The zero-point energy of springs on a graph of five sites and five bonds

Each site has a position x and a momentum p = −i∂/∂x. Enclose the lowest eigenvalue E₀ of
  (a) 2H = Σ pᵢ² + 4x₁² + x₂² + x₃² + x₄² + 2x₅² + 4(x₁ − x₂)² + 4(x₁ − x₃)² + (x₂ − x₄)² + 2(x₃ − x₄)² + 4(x₄ − x₅)²
  (b) 2H = Σ pᵢ² + x₁² + 4x₂² + 4x₃² + x₄² + 4x₅² + 4(x₁ − x₂)² + 4(x₁ − x₃)² + (x₂ − x₄)² + (x₃ − x₄)² + 4(x₄ − x₅)²
  (c) 2H = Σ pᵢ² + x₁² + x₂² + x₃² + x₄² + 2x₅² + 4(x₁ − x₂)² + (x₁ − x₃)² + 3(x₂ − x₄)² + 3(x₃ − x₄)² + (x₄ − x₅)²

Bounds are rounded outwards (lower ones down, upper ones up), and the rounded matrix W has its diagonal lowered where the proof needs it. Percentages come from the rounded numbers as printed.

(a) The potential is xᵀKx/2, with K = [[12, −4, −4, 0, 0], [−4, 6, 0, −1, 0], [−4, 0, 7, −2, 0], [0, −1, −2, 8, −4], [0, 0, 0, −4, 6]]. Dropping the springs gives E₀ ≥ 5/2 + √2/2 ≥ 3.2071, and a product of Gaussians gives E₀ ≤ ½Σ√Kᵢᵢ = √2 + √3 + √6 + √7/2 ≤ 6.9187. The exact answer is ½ tr √K, so let W be a rounded, symmetric √K. With A = ∇ + Wx and R = K − W², 2H = A†·A + ΣWᵢᵢ + xᵀRx. If R is diagonally dominant then R ⪰ 0, and ½ tr W is a lower bound. The energy of the state exp(−xᵀWx/2) exceeds that by ¼ tr(RW⁻¹), which is at most (tr R)/(4w) if W ⪰ w > 0.

Keeping only the diagonal and the bonds, take W = [[3.1, −0.7, −0.7, 0, 0], [−0.7, 2, 0, −0.2, 0], [−0.7, 0, 2.2, −0.4, 0], [0, −0.2, −0.4, 2.4, −0.8], [0, 0, 0, −0.8, 2.1]].
Then R = [[1.41, −0.43, −0.29, −0.42, 0], [−0.43, 1.47, −0.57, −0.12, −0.16], [−0.29, −0.57, 1.51, −0.16, −0.32], [−0.42, −0.12, −0.16, 1.4, −0.4], [0, −0.16, −0.32, −0.4, 0.95]], whose diagonal dominates by 0.27, 0.19, 0.17, 0.3, 0.07. So E₀ ≥ 5.9. Gershgorin's discs give w = 1, and E₀ ≤ 5.9 + 6.74/(4·1) = 7.585, which does not improve on the earlier upper bound.

Take W = [[3.2, −0.75, −0.7, −0.1, −0.05], [−0.75, 2.25, −0.15, −0.25, −0.05], [−0.7, −0.15, 2.35, −0.4, −0.1], [−0.1, −0.25, −0.4, 2.55, −0.8], [−0.05, −0.05, −0.1, −0.8, 2.2]].
Then R = [[0.695, −0.045, −0.2725, 0.0675, 0.0825], [−0.045, 0.2875, 0.06, 0.025, −0.03], [−0.2725, 0.06, 0.795, −0.2275, 0.0925], [0.0675, 0.025, −0.2275, 0.625, −0.2575], [0.0825, −0.03, 0.0925, −0.2575, 0.505]], whose diagonal dominates by 0.2275, 0.1275, 0.1425, 0.0475, 0.0425. So E₀ ≥ 6.275. Gershgorin's discs give w = 1, and E₀ ≤ 6.275 + 2.9075/(4·1) ≤ 7.0019, which does not improve on the earlier upper bound.

Hence 6.275 ≤ E₀ ≤ 6.9187, a gap of 17% of the upper bound on what the springs add (6.9187 − 3.2071 = 3.7116). Numerically (uncertified) E₀ ≈ 6.5591, so the upper bound has 56% of the slack.

(b) Now K = [[9, −4, −4, 0, 0], [−4, 9, 0, −1, 0], [−4, 0, 9, −1, 0], [0, −1, −1, 7, −4], [0, 0, 0, −4, 8]]. Without springs, E₀ ≥ 4, and a product of Gaussians gives E₀ ≤ ½Σ√Kᵢᵢ = 9/2 + √2 + √7/2 ≤ 7.2371.

Keeping only the diagonal and the bonds, take W = [[2.7, −0.7, −0.7, 0, 0], [−0.7, 2.7, 0, −0.2, 0], [−0.7, 0, 2.7, −0.2, 0], [0, −0.2, −0.2, 2.4, −0.8], [0, 0, 0, −0.8, 2.6]].
Then R = [[0.73, −0.22, −0.22, −0.28, 0], [−0.22, 1.18, −0.53, 0.02, −0.16], [−0.22, −0.53, 1.18, 0.02, −0.16], [−0.28, 0.02, 0.02, 0.52, 0], [0, −0.16, −0.16, 0, 0.6]], whose diagonal dominates by 0.01, 0.25, 0.25, 0.2, 0.28. So E₀ ≥ 6.55. Gershgorin's discs give w = 1.2, and E₀ ≤ 6.55 + 4.21/(4·1.2) = 713/96 ≤ 7.4271, which does not improve on the earlier upper bound.

Take W = [[2.7, −0.7, −0.7, −0.05, 0], [−0.7, 2.8, −0.1, −0.2, −0.05], [−0.7, −0.1, 2.8, −0.2, −0.05], [−0.05, −0.2, −0.2, 2.45, −0.75], [0, −0.05, −0.05, −0.75, 2.6]].
Then R = [[0.7275, −0.23, −0.23, −0.0225, −0.1075], [−0.23, 0.6175, 0.0275, −0.0425, 0.115], [−0.23, 0.0275, 0.6175, −0.0425, 0.115], [−0.0225, −0.0425, −0.0425, 0.3525, −0.2325], [−0.1075, 0.115, 0.115, −0.2325, 0.6725]], whose diagonal dominates by 0.1375, 0.2025, 0.2025, 0.0125, 0.1025. So E₀ ≥ 6.675. Gershgorin's discs give w = 1.25, and E₀ ≤ 6.675 + 2.9875/(4·1.25) = 7.2725, which does not improve on the earlier upper bound.

Hence 6.675 ≤ E₀ ≤ 7.2371, a gap of 17% of the upper bound on what the springs add (7.2371 − 4 = 3.2371). Numerically E₀ ≈ 6.9379, so the upper bound has 53% of the slack.

(c) Now K = [[6, −4, −1, 0, 0], [−4, 8, 0, −3, 0], [−1, 0, 5, −3, 0], [0, −3, −3, 8, −1], [0, 0, 0, −1, 3]]. Without springs, E₀ ≥ 2 + √2/2 ≥ 2.7071, and a product of Gaussians gives E₀ ≤ ½Σ√Kᵢᵢ = 2√2 + √3/2 + √5/2 + √6/2 ≤ 6.0373.

Keeping only the diagonal and the bonds, take W = [[1.9, −0.8, −0.3, 0, 0], [−0.8, 2.3, 0, −0.6, 0], [−0.3, 0, 1.8, −0.7, 0], [0, −0.6, −0.7, 2.4, −0.2], [0, 0, 0, −0.2, 1.5]].
Then R = [[1.66, −0.64, 0.11, −0.69, 0], [−0.64, 1.71, −0.66, −0.18, −0.12], [0.11, −0.66, 1.18, −0.06, −0.14], [−0.69, −0.18, −0.06, 1.35, −0.22], [0, −0.12, −0.14, −0.22, 0.71]], whose diagonal dominates by 0.22, 0.11, 0.21, 0.2, 0.23. So E₀ ≥ 4.95. Gershgorin's discs give w = 0.8, and E₀ ≤ 4.95 + 6.61/(4·0.8) = 449/64 ≤ 7.0157, which does not improve on the earlier upper bound.

Take W = [[2.26, −0.84, −0.28, −0.14, −0.02], [−0.84, 2.6, −0.14, −0.6, −0.04], [−0.28, −0.14, 2.08, −0.66, −0.04], [−0.14, −0.6, −0.66, 2.64, −0.24], [−0.02, −0.04, −0.04, −0.24, 1.7]].
Then R = [[0.0884, −0.0416, 0.0044, −0.0076, 0.0008], [−0.0416, 0.1532, 0.0224, −0.0756, 0.0056], [0.0044, 0.0224, 0.1384, −0.0176, −0.0184], [−0.0076, −0.0756, −0.0176, 0.1576, −0.0116], [0.0008, 0.0056, −0.0184, −0.0116, 0.0488]], whose diagonal dominates by 0.034, 0.008, 0.0756, 0.0452, 0.0124. So E₀ ≥ 5.64. Gershgorin's discs give w = 0.96, and E₀ ≤ 5.64 + 0.5864/(4·0.96) = 5561/960 ≤ 5.7928.

Hence 5.64 ≤ E₀ ≤ 5.7928, a gap of 5.0% of the upper bound on what the springs add (5.7928 − 2.7071 = 3.0857). Numerically E₀ ≈ 5.7043, so the upper bound has 58% of the slack.